The best shape of cluster for the attractive Hubbard model on the diamond chain with flux π at n = 5/9

Spin-½ electrons move on an infinite one-dimensional lattice with sites A, B and C in each cell. Each cell's bonds, with the far end's cell offset in brackets, are A–B, A–C, B–A(1), with t = 1; C–A(1), with t = −1. Coordination numbers are 4 for A, and 2 for B and C.

  H = −Σ_bonds t T_ij + Σ_sites U d_i,

with T_ij = Σ_σ (c†_iσ c_jσ + h.c.), n_i = n_i↑ + n_i↓ and d_i = n_i↑ n_i↓. Here U = −6. There are n = 5/9 electrons per site, or 5/3 per cell, and e is the ground-state energy per site.

Which of these clusters of five sites gives the highest lower bound on e? Sites are named by position, so B1 is site B of cell 1.
  (a) B0 A1 B1 A2 B2
  (b) A0 B0 A1 B1 A2
  (c) A0 B0 A1 B1 C1
  (d) B0 C0 A1 B1 C1
  (e) A0 B0 C0 A1 B1

Bounds are rounded outwards (lower ones down, upper ones up). Gaps come from the printed numbers.

Averaging a ground state over the lattice's symmetries keeps its energy and gives equivalent terms equal means. The equivalent sites are B ~ C. Symmetries may change signs of c, so within a type a hopping on a bond of opposite t counts with a minus sign. So if a cluster operator h has the same total coefficient, for each type of term, as one cell of H − μ Σ n_i, then 3e − (5/3)μ = ⟨h⟩, which is at least the lowest level λ of h over all sectors of particle number and Sᶻ. Each bound has its own best μ, and a cluster's means refer to a mixture of the lowest states of h with the right density. A cell has four bonds, so with the sites numbered as listed, equal weights are:
cluster | bonds | shape | weight of a bond | of a site (A, B)
(a) | 12 23 34 45 | path | 1 | 1/2, 2/3
(b) | 12 23 34 45 | path | 1 | 1/3, 1
(c) | 12 23 34 35 | tree | 1 | 1/2, 2/3
(d) | 13 23 34 35 | star | 1 | 1, 1/2
(e) | 12 13 24 34 45 | 4-ring, one dangling site | 4/5 | 1/2, 2/3

Upper bounds come from trial states. Uncorrelated sites, filled at random so as to minimize just the on-site terms, have energy −5/3. A BCS state (on-site pair amplitudes up to 0.38) gives e ≤ −2.0480. Matrix-product states of bond dimension 16, 40 and 100 give e ≤ −2.1002, −2.1026 and −2.1027. A gap is the distance from a lower bound to −2.1027, relative to the energy −5/3 + 2.1027 ≈ 0.4360 gained over the uncorrelated sites.

Each bound is at its best μ. N lists the particle numbers in one optimal mixture, with uncertified probabilities.
cluster | equal weights | optimized weights | gap | N | seconds
(a) | −2.3717 | −2.2676 | 38% | 2 (0.53), 4 (0.47) | 0.2
(b) | −2.3070 | −2.2598 | 36% | 2 (0.24), 4 (0.76) | 0.2
(c) | −2.3966 | −2.2311 | 29% | 2 (0.497), 3 (0.025), 4 (0.478) | 0.2
(d) | −2.3073 | −2.3073 | 47% | 2 | <0.1
(e) | −2.2532 | −2.1661 | 15% | 2 (0.464), 3 (0.053), 4 (0.483) | 0.2

Cluster (e) is best either way. Here a cluster with more bonds always gives the better optimized bound. Reweighting helps (c) most, by 0.1655.

The weights of (d), at μ = −3.05, round to
  h = −3(T_13 + T_34 + T_35)/3 + T_23 − 6 d_3 − 9(d_1 + d_4 + d_5)/3 − 3 d_2 + 3.05 n_3 + 4.58(n_1 + n_4 + n_5)/3 + 1.52 n_2.
With 0, 1, 2, … electrons the lowest levels are about 0.00, 0.15, −1.838, −0.75, −1.794, −0.79, −1.75, −0.65, −1.71, 0.38, 0.30. The proved minimum gives e ≥ [−1.8385 − 3.05 × 5/3]/3 ≥ −2.3073.

The weights of (c), at μ = −3.69, round to
  h = −1.13 T_12 − 1.69 T_23 − 1.18(T_34 + T_35)/2 + 0.15 d_1 − 6.15 d_3 − 10.45 d_2 − 1.55(d_4 + d_5)/2 + 0.13 n_1 + 3.56 n_3 + 6.33 n_2 + 1.05(n_4 + n_5)/2.
The levels are about 0.00, −0.11, −0.544, −0.542, −0.542, −0.24, −0.29, 0.42, 0.65, 3.50, 4.14. The proved minimum gives e ≥ [−0.5442 − 3.69 × 5/3]/3 = −2.2314. A separate certificate, not shown, has less rounded coefficients, and its own minimum over all particle numbers gives −2.2311.

For (e), at μ = −3.83, h is the sum over rows of the coefficient times the average of the operators.
operators | equal share | mean at equal shares (uncertified) | optimized coefficient, rounded
T_ij, total −4:
  T_12 | 1/5 | 0.61 | −0.69
  T_13 | 1/5 | 0.61 | −0.69
  T_24 | 1/5 | 0.88 | −1.12
  −T_34 | 1/5 | 0.88 | −1.12
  T_45 | 1/5 | 0.73 | −0.38
d_i on A, total −6:
  d_1 | 1/2 | 0.31 | 0.18
  d_4 | 1/2 | 0.55 | −6.18
d_i on B and C, total −12:
  d_2 | 1/3 | 0.13 | −6.12
  d_3 | 1/3 | 0.13 | −6.13
  d_5 | 1/3 | 0.03 | 0.25
n_i on A, total 3.83:
  n_1 | 1/2 | 0.75 | 0.22
  n_4 | 1/2 | 1.32 | 3.61
n_i on B and C, total 7.66:
  n_2 | 1/3 | 0.41 | 3.83
  n_3 | 1/3 | 0.41 | 3.84
  n_5 | 1/3 | 0.14 | −0.01
The levels are about 0.00, −0.06, −0.113, −0.116, −0.116, −0.04, 0.23, 1.78, 2.46, 4.26, 4.98. The proved minimum gives e ≥ [−0.1162 − 3.83 × 5/3]/3 ≥ −2.1666. A separate certificate with less rounded coefficients gives −2.1661. Equal weights let ⟨n_4⟩ exceed ⟨n_1⟩ by 0.57, and the optimum brings both to about 1.04.

The gap 0.0634 of (e) splits among the terms of H by the difference of their uncertified means (each T as on the first bond of its type):
term | coefficient per site | mean in the bound | in the best trial state | part of the gap
T_ij | −4/3 | 0.64319 | 0.59009 | 0.071
d_i on A | −2 | 0.44949 | 0.48492 | −0.071
d_i on B and C | −4 | 0.10237 | 0.08654 | 0.063

Two shapes can share H, each adding its own λ. Pairing (e) with (a), (b), (c) or (d) gains nothing at this precision.

Result: −2.1661 ≤ e ≤ −2.1027, a gap of 15%. The lower bound comes from the separate certificate for cluster (e). The best mean-field energy found, −2.0480, is too high by 0.0547 to 0.1181.

With U tripled, the optimized bounds become (a) −5.2219, (b) −5.2218, (c) −5.1973, (d) −5.2403 and (e) −5.1882, so the lead is unchanged.